Classical Heisenberg spins on the stacked kagome lattice, with J₁, J₁′, J₂, J₃ and J₄

The infinite stacked kagome lattice consists of the integer points (x, y, z) with x and y not both even, with metric R² = x² + xy + y² + z². Each site has a classical unit vector S in three dimensions, and H = Σ J Sᵢ·Sⱼ, counting each pair once, with couplings labelled by symmetry class.

class | R² | example | pairs per site
1 | 1 | (1,0,0) to (0,1,0), Δz = 0 | 2
1′ | 1 | (1,0,0) to (1,0,1), Δz = ±1 | 1
2 | 2 | (0,1,0) to (1,0,1) | 4
3 | 3 | (−1,0,0) to (0,1,0) | 2
4 | 4 | (−1,0,0) to (0,1,1), Δz = ±1 | 4

Bound the ground-state energy per site, E₀, for (J₁, J₁′, J₂, J₃, J₄) = (6, −5, −3, 2, 1), (−3, 3, 1, 1, −1), (5, −5, −3, 2, 1) and (8, 3, 2, 3, −1).

Upper bounds given as decimals are rounded up. Gaps come from the printed bounds.

The Luttinger–Tisza method relaxes |S| = 1 on every site to ⟨|S|²⟩ = 1 on average. The energy is then a quadratic form in Fourier modes, so E₀ ≥ min λ(k), where λ is the lowest eigenvalue of Λ = ½ Σ J e^(ik·r), summed over the separations r from one sublattice to another. Here k·r = ux + vy + wz, and the sublattices are those of (0,1,0), (1,0,0) and (1,1,0). The nonzero upper entries are
Λ₁₁ = Λ₂₂ = Λ₃₃ = J₁′ cos w
Λ₁₂ = J₁ cos(u−v) + J₂(cos(u−v+w) + cos(u−v−w)) + J₃ cos(u+v) + J₄(cos(u+v+w) + cos(u+v−w))
Λ₁₃ = J₁ cos u + 2J₂ cos u cos w + J₃ cos(u−2v) + J₄(cos(u−2v+w) + cos(u−2v−w))
Λ₂₃ = J₁ cos v + 2J₂ cos v cos w + J₃ cos(2u−v) + J₄(cos(2u−v+w) + cos(2u−v−w))

Symmetric points of the zone, with some exact eigenvalues, are:
k₁ = (0°, 0°, 0°): J₁′ − J₁ − 2J₂ − J₃ − 2J₄ (×2), 2J₁ + J₁′ + 4J₂ + 2J₃ + 4J₄
k₂ = (90°, 0°, 0°): J₁ + J₁′ + 2J₂ − J₃ − 2J₄, J₁′, J₁′ + J₃ + 2J₄ − J₁ − 2J₂
k₃ = (60°, −60°, 0°): (J₁ + 2J₁′ + 2J₂ − 2J₃ − 4J₄)/2 (×2), J₁′ + 2J₃ + 4J₄ − J₁ − 2J₂
k₄ = (0°, 0°, 180°): 2J₁ − J₁′ − 4J₂ + 2J₃ − 4J₄, 2J₂ + 2J₄ − J₁ − J₁′ − J₃ (×2)
k₅ = (90°, 0°, 180°): 2J₂ + J₃ − J₁ − J₁′ − 2J₄, −J₁′, J₁ − J₁′ − 2J₂ − J₃ + 2J₄
k₆ = (120°, 60°, 180°): 2J₂ + 2J₃ − J₁ − J₁′ − 4J₄, (J₁ − 2J₁′ − 2J₂ − 2J₃ + 4J₄)/2 (×2)

For (6, −5, −3, 2, 1), in terms of each class's mean C = ⟨Sᵢ·Sⱼ⟩, the energy per site is E = 12C₁ − 5C₁′ − 12C₂ + 4C₃ + 4C₄ ≥ −37. A squared sum of the spins a, b, c, … of a cluster is never negative, and averaging it over the cluster's symmetry images constrains these means. Brackets give the classes of its pairs.
On the 5-site cluster a (1,−1,0), b (−1,0,0), c (0,1,0), d (−1,0,1), e (0,1,1) [bd, ce in class 1′; ab, ac, bc, de in 3; ad, ae, be, cd in 4], ⟨|2a + b + c + d + e|²⟩ = 8 + 4C₁′ + 12C₃ + 12C₄, so L₁ = 2 + C₁′ + 3C₃ + 3C₄ ≥ 0.
On the 6-site cluster a (1,0,0), b (0,1,0), c (1,1,0), d (1,0,1), e (0,1,1), f (1,1,1) [ab, ac, bc, de, df, ef in 1; ad, be, cf in 1′; ae, af, bd, bf, cd, ce in 2], ⟨|d + e + f − a − b − c|²⟩ = 6 + 12C₁ − 6C₁′ − 12C₂, so L₂ = 1 + 2C₁ − C₁′ − 2C₂ ≥ 0. So E + 9 = (4/3)L₁ + 6L₂ + (1/3)(1 − C₁′) ≥ 0.
In floating point, λ = −9, −9, −9, −7, −7, −7 at the symmetric points. The least found is −9, at k₁, k₂ and k₃.
Coplanar spins at azimuth k·r + φ on the site at r (one φ for each sublattice), with k = (120°, 0°, 0°), φ = (0°, 0°, 0°), all at polar angle 90° (as whenever none is given), have C = (0, 1, 0, −1/2, −1/2) and E = −9. So E₀ = −9. Relative to the size of the upper bound, the gaps were 311% (bonds) and 0 (squares). The lower bound used only ⟨|S|²⟩ = 1, so it holds for every mode. The uniform mode has eigenvalue 3, so at magnetization M, E ≥ −9 + 12M², and a field h ≥ 24, which adds −hM, saturates the spins.

For (−3, 3, 1, 1, −1), E = −6C₁ + 3C₁′ + 4C₂ + 2C₃ − 4C₄ ≥ −19.
On (1,−1,0), (−1,0,0), (0,1,0) [all pairs in class 3], ⟨|a + b + c|²⟩ = 3 + 6C₃, so L₃ = 1 + 2C₃ ≥ 0.
On (1,0,0), (−1,1,0), (0,1,0) [ac, bc in 1; ab in 3], L₄ = ⟨|a + b − c|²⟩ = 3 − 4C₁ + 2C₃ ≥ 0.
On (−1,1,0), (0,1,0), (1,0,1) [ab in 1; bc in 2; ac in 4], L₅ = ⟨|b + c − a|²⟩ = 3 − 2C₁ + 2C₂ − 2C₄ ≥ 0. So E + 11 = (1/2)L₃ + (1/2)L₄ + 2L₅ + 3(1 + C₁′) ≥ 0.
Here λ = −1, 3, 2, −7, −11, −17/2 at the symmetric points. The least found is −11, at k₅.
Coplanar spins with k = (109.5°, 0°, 180°), φ = (0°, 180°, 180°) have C = (0.55587, −1, −0.55587, −0.03651, 0.03651) and E ≤ −8.7777. Noncoplanar spins, optimized in the 24-site cell with periods (0,0,2), (4,0,0), (0,4,0) (directions not listed), have C = (1/2, −1, −1/2, −1/2, 1/2) and E = −11. So E₀ = −11. The gaps were 73% (bonds) and 0 (squares).

For (5, −5, −3, 2, 1), E = 10C₁ − 5C₁′ − 12C₂ + 4C₃ + 4C₄ ≥ −35.
On (1,0,0), (−1,1,0), (0,1,1) [ac, bc in 2; ab in 3], L₆ = ⟨|a + b − c|²⟩ = 3 − 4C₂ + 2C₃ ≥ 0.
On (−1,0,0), (0,1,0), (1,−1,1) [ab in 3; ac, bc in 4], L₇ = ⟨|a + b + c|²⟩ = 3 + 2C₃ + 4C₄ ≥ 0. So E + 10 = (2/3)L₁ + (17/3)L₂ + (1/3)L₄ + (1/6)L₆ + (1/2)L₇ ≥ 0.
Here λ = −8, −10, −19/2, −6, −6, −6 at the symmetric points. The least found is −10, at k₂.
Coplanar spins with k = (60°, −60°, 0°), φ = (0°, −120°, −60°) have C = (1/4, 1, 1/4, −1/2, −1/2) and E = −19/2. Noncoplanar spins with periods (0,0,1), (4,0,0), (0,4,0), pointing along [0,1,1] at (1,0,0); [1,1,0] at (0,1,0); [1,0,1] at (1,1,0); [0,−1,−1] at (3,0,0); [1,−1,0] at (2,1,0); [0,−1,1] at (1,2,0); [−1,−1,0] at (0,3,0); [1,0,−1] at (3,1,0); [−1,0,1] at (1,3,0); [0,1,−1] at (3,2,0); [−1,1,0] at (2,3,0); [−1,0,−1] at (3,−1,0), have C = (1/2, 1, 1/2, −1/2, −1/2) and E = −10. So E₀ = −10. The gaps were 250% (bonds) and 0 (squares).

For (8, 3, 2, 3, −1), E = 16C₁ + 3C₁′ + 8C₂ + 6C₃ − 4C₄ ≥ −37.
On (1,0,0), (0,1,0), (1,1,0) [all pairs in class 1], ⟨|a + b + c|²⟩ = 3 + 6C₁, so L₈ = 1 + 2C₁ ≥ 0.
On the sites of L₁, ⟨|2a + b + c − d − e|²⟩ = 8 − 4C₁′ + 12C₃ − 12C₄, so L₉ = 2 − C₁′ + 3C₃ − 3C₄ ≥ 0.
On the sites of L₂, ⟨|a + b + c + d + e + f|²⟩ = 6 + 12C₁ + 6C₁′ + 12C₂, so L₁₀ = 1 + 2C₁ + C₁′ + 2C₂ ≥ 0. So E + 12 = L₃ + 4L₈ + (4/3)L₉ + 4L₁₀ + (1/3)(1 + C₁′) ≥ 0.
Here λ = −10, −8, −7, −12, −4, −6 at the symmetric points. The least found is −12, at k₄.
Coplanar spins with k = (0°, 0°, 180°), φ = (0°, −120°, 120°) have C = (−1/2, −1, 1/2, −1/2, 1/2) and E = −12. So E₀ = −12. The gaps were 208% (bonds) and 0 (squares).